Ground-state bootstrap of a triangle of quartic oscillators with a tail

On the whole of ℝ⁴, with ħ = 1, H = ½(p_x² + p_y² + p_z² + p_w²) + V and
  V = 0.5(x² + y² + z² + w²) + 0.5(x⁴ + y⁴ + z⁴ + w⁴) + [(x − y)² + (x − z)² + (y − z)²] − 2zw.
Bound the ground energy E₀ on both sides.

Bounds, including derived ones, are rounded outwards (lower ones down, upper ones up). Widths and growth factors come from the printed numbers, and keep two significant digits.

Expanded, V = 0.5x⁴ + 0.5y⁴ + 0.5z⁴ + 0.5w⁴ + 2.5x² − 2xy − 2xz + 2.5y² − 2yz + 2.5z² − 2zw + 0.5w². The ground state is invariant under (x, y, z, w) → (−x, −y, −z, −w) and (x, y) → (y, x). The partial derivatives of V are
  V_x = 2x³ + 5x − 2y − 2z
  V_y = 2y³ − 2x + 5y − 2z
  V_z = 2z³ − 2x − 2y + 5z − 2w
  V_w = 2w³ − 2z + w
Stationarity, ⟨[H, O]⟩ = 0, gives
  O = xp_x: ⟨p_x²⟩ = 2⟨x⁴⟩ + 5⟨x²⟩ − 2⟨xy⟩ − 2⟨xz⟩
  O = zp_z: ⟨p_z²⟩ = 2⟨z⁴⟩ − 2⟨xz⟩ − 2⟨yz⟩ + 5⟨z²⟩ − 2⟨zw⟩
  O = wp_w: ⟨p_w²⟩ = 2⟨w⁴⟩ − 2⟨zw⟩ + ⟨w²⟩
  O = xp_z − zp_x: −2⟨x³z⟩ + 2⟨xz³⟩ − 2⟨x²⟩ − 2⟨xy⟩ − 2⟨xw⟩ + 2⟨yz⟩ + 2⟨z²⟩ = 0
  O = xp_w − wp_x: −2⟨x³w⟩ + 2⟨xw³⟩ − 2⟨xz⟩ − 4⟨xw⟩ + 2⟨yw⟩ + 2⟨zw⟩ = 0
  O = yp_z − zp_y: −2⟨y³z⟩ + 2⟨yz³⟩ − 2⟨xy⟩ + 2⟨xz⟩ − 2⟨y²⟩ − 2⟨yw⟩ + 2⟨z²⟩ = 0
So E₀ = ⟨ε⟩, with ε = 1.5x⁴ + 1.5y⁴ + 1.5z⁴ + 1.5w⁴ + 5x² − 4xy − 4xz + 5y² − 4yz + 5z² − 4zw + w².

Every state has ⟨O†O⟩ ≥ 0, and the ground state also has ⟨O†[H, O]⟩ ≥ 0, as O cannot lower its energy. For O = ∂_x + W, with a polynomial W, these are ⟨P⟩ ≥ 0 and ⟨N⟩ ≥ 0, where
  P = xV_x + W² − W_x, N = ½V_xx − 2WV_x + 0.5|∇W|², and likewise in the other variables.

From below:
  O = ∂_x + 2.2x − 0.5y − 0.5z − 0.1w: P₁ = 2x⁴ + 9.84x² − 4.2xy − 4.2xz − 0.44xw + 0.25y² + 0.5yz + 0.1yw + 0.25z² + 0.1zw + 0.01w² − 2.2
  O = ∂_y − 0.5x + 2.2y − 0.5z − 0.1w: P₂ = 2y⁴ + 0.25x² − 4.2xy + 0.5xz + 0.1xw + 9.84y² − 4.2yz − 0.44yw + 0.25z² + 0.1zw + 0.01w² − 2.2
  O = ∂_z − 0.5x − 0.5y + 2.2z − 0.6w: P₃ = 2z⁴ + 0.25x² + 0.5xy − 4.2xz + 0.6xw + 0.25y² − 4.2yz + 0.6yw + 9.84z² − 4.64zw + 0.36w² − 2.2
  O = ∂_w − 0.1x − 0.1y − 0.6z + 1.3w: P₄ = 2w⁴ + 0.01x² + 0.02xy + 0.12xz − 0.26xw + 0.01y² + 0.12yz − 0.26yw + 0.36z² − 3.56zw + 2.69w² − 1.3
  ε − 0.5P₁ − 0.5P₂ − 0.5P₃ − 0.5P₄ = 0.5x⁴ + 0.5y⁴ + 0.5z⁴ + 0.5w⁴ − 0.175x² − 0.06xy − 0.11xz − 0.175y² − 0.11yz − 0.35z² − 0.535w² + 3.95
This equals 3.62 + vᵀGv, where the positive pivots of G's Gaussian elimination show that it is a sum of squares:
  v = (w², z², yz, y², xz, xy, x², 1), G = [0.5, 0, 0, 0, 0, 0, 0, −0.2675; 0, 0.5, 0, −0.09, 0, 0.02, −0.09, −0.175; 0, 0, 0.18, 0, −0.02, −0.057, 0.06, −0.055; 0, −0.09, 0, 0.5, 0.057, 0, −0.11, −0.0875; 0, 0, −0.02, 0.057, 0.18, −0.06, 0, −0.055; 0, 0.02, −0.057, 0, −0.06, 0.22, 0, −0.03; 0, −0.09, 0.06, −0.11, 0, 0, 0.5, −0.0875; −0.2675, −0.175, −0.055, −0.0875, −0.055, −0.03, −0.0875, 0.33], pivots ≈ 0.50, 0.50, 0.18, 0.48, 0.17, 0.18, 0.42, 0.016
Hence E₀ ≥ 3.62.

From above:
  O = ∂_x + 2.7x: N₅ = −10.8x⁴ − 24x² + 10.8xy + 10.8xz + 6.145
  O = ∂_y + 2.7y: N₆ = −10.8y⁴ + 10.8xy − 24y² + 10.8yz + 6.145
  O = ∂_z + 2.9z − 0.1w: N₇ = −11.6z⁴ + 0.4z³w + 11.6xz − 0.4xw + 11.6yz − 0.4yw − 26z² + 12.6zw − 0.4w² + 6.71
  O = ∂_w − 0.1z + 2.4w: N₈ = 0.4zw³ − 9.6w⁴ − 0.4z² + 9.8zw − 1.8w² + 3.385
  −ε − 0.19N₅ − 0.19N₆ − 0.17N₇ − 0.2N₈ = 0.552x⁴ + 0.552y⁴ + 0.472z⁴ − 0.068z³w − 0.08zw³ + 0.42w⁴ − 0.44x² − 0.104xy − 0.024xz + 0.068xw − 0.44y² − 0.024yz + 0.068yw − 0.5z² − 0.102zw − 0.572w² − 4.1528
This is −4.93 plus a sum of squares, whose exact Gram matrix has size 11.
Hence E₀ ≤ 4.93.

Give weight 1 to x, y, z and w and weight 2 to each momentum. Both conditions, for all O up to a total weight, and stationarity, for products of two such O, form a semidefinite program in the moments. Its least and greatest ⟨H⟩ bound E₀, and its duals are checked exactly. The width between the bounds is relative to the zero-point energy, E₀ − min V ≈ 4.08.

constraints | free moments | lower | upper | width | seconds
⟨V⟩ with position moments only | 29 | −0.0413 | none | — | 0.04
weight 2, without ⟨O†[H, O]⟩ ≥ 0 | 26 | 3.69 | none | — | 0.06
weight 2 (19 operators) | 26 | 3.69 | 4.60 | 0.22 | 0.09
weight 3 (55 operators) | 88 | 4.0375 | 4.064 | 0.0065 | 0.8
weight 4 (140 operators) | 228 | 4.0393354 | 4.03953 | 4.8×10⁻⁵ | 17

Trial states give E₀ ≤ 4.25 (Hartree product) and E₀ ≤ 4.0393441 (15 oscillator states a variable). The bootstrap's upper bound passes the first at weight 3.

With constraints left out at weight 3, each bound's distance from the opposite end of the best interval, [4.0393354, 4.0393441], grows by the factor in brackets:

restriction | lower | upper
momenta appear in no product | 4.0338 (×3.0) | 4.36 (×13)
no O above weight 2 mixes variables | 4.0329 (×3.5) | 4.080 (×1.6)
⟨O†O⟩ only without momenta | 2.43 (×870) | 4.39 (×14)
⟨O†[H, O]⟩ ≥ 0 only to weight 2, stationarity kept | 3.69 (×190) | 4.60 (×23)
⟨O†O⟩ only to weight 2 | 3.69 (×190) | 4.60 (×23)

The same constraints bound other means. The further columns are uncertified.

mean of | certified at weight 3 | a loose optimum at weight 2, without ⟨O†[H, O]⟩ ≥ 0 | Hartree product state
x² | [0.2276, 0.2311] | 0.2773 | 0.20
z² | [0.2479, 0.2557] | 0.34 | 0.20
w² | [0.330, 0.350] | 0.50 | 0.31
xy | [0.0546, 0.0579] | 0.095 | 0 within 10⁻⁴
zw | [0.080, 0.093] | 0.18 | 0 within 10⁻⁴
yw | [0.0288, 0.0361] | 0.088 | 0 within 10⁻⁴
x⁴ | [0.1512, 0.1570] | 0.07688 | 0.12
p_x² | [1.2149, 1.2198] | 1.12 | 1.24

The loose optimum has ⟨x⁴⟩/⟨x²⟩² = 1.00, as if |x| took a single value, while the true ratio is in [2.83, 3.04]. The covariance of x and y is in [0.0546, 0.0579], so they are correlated. O = 0.53x + 0.53y + 0.78z + w − 0.02x³ − 0.02x²y − 0.02xy² − 0.02y³ has zero mean, ⟨O[H, O]⟩ ≤ 1.0646 and ⟨O²⟩ ≥ 0.9112, so E₁ − E₀ ≤ 1.169 (diagonalization gives 1.112).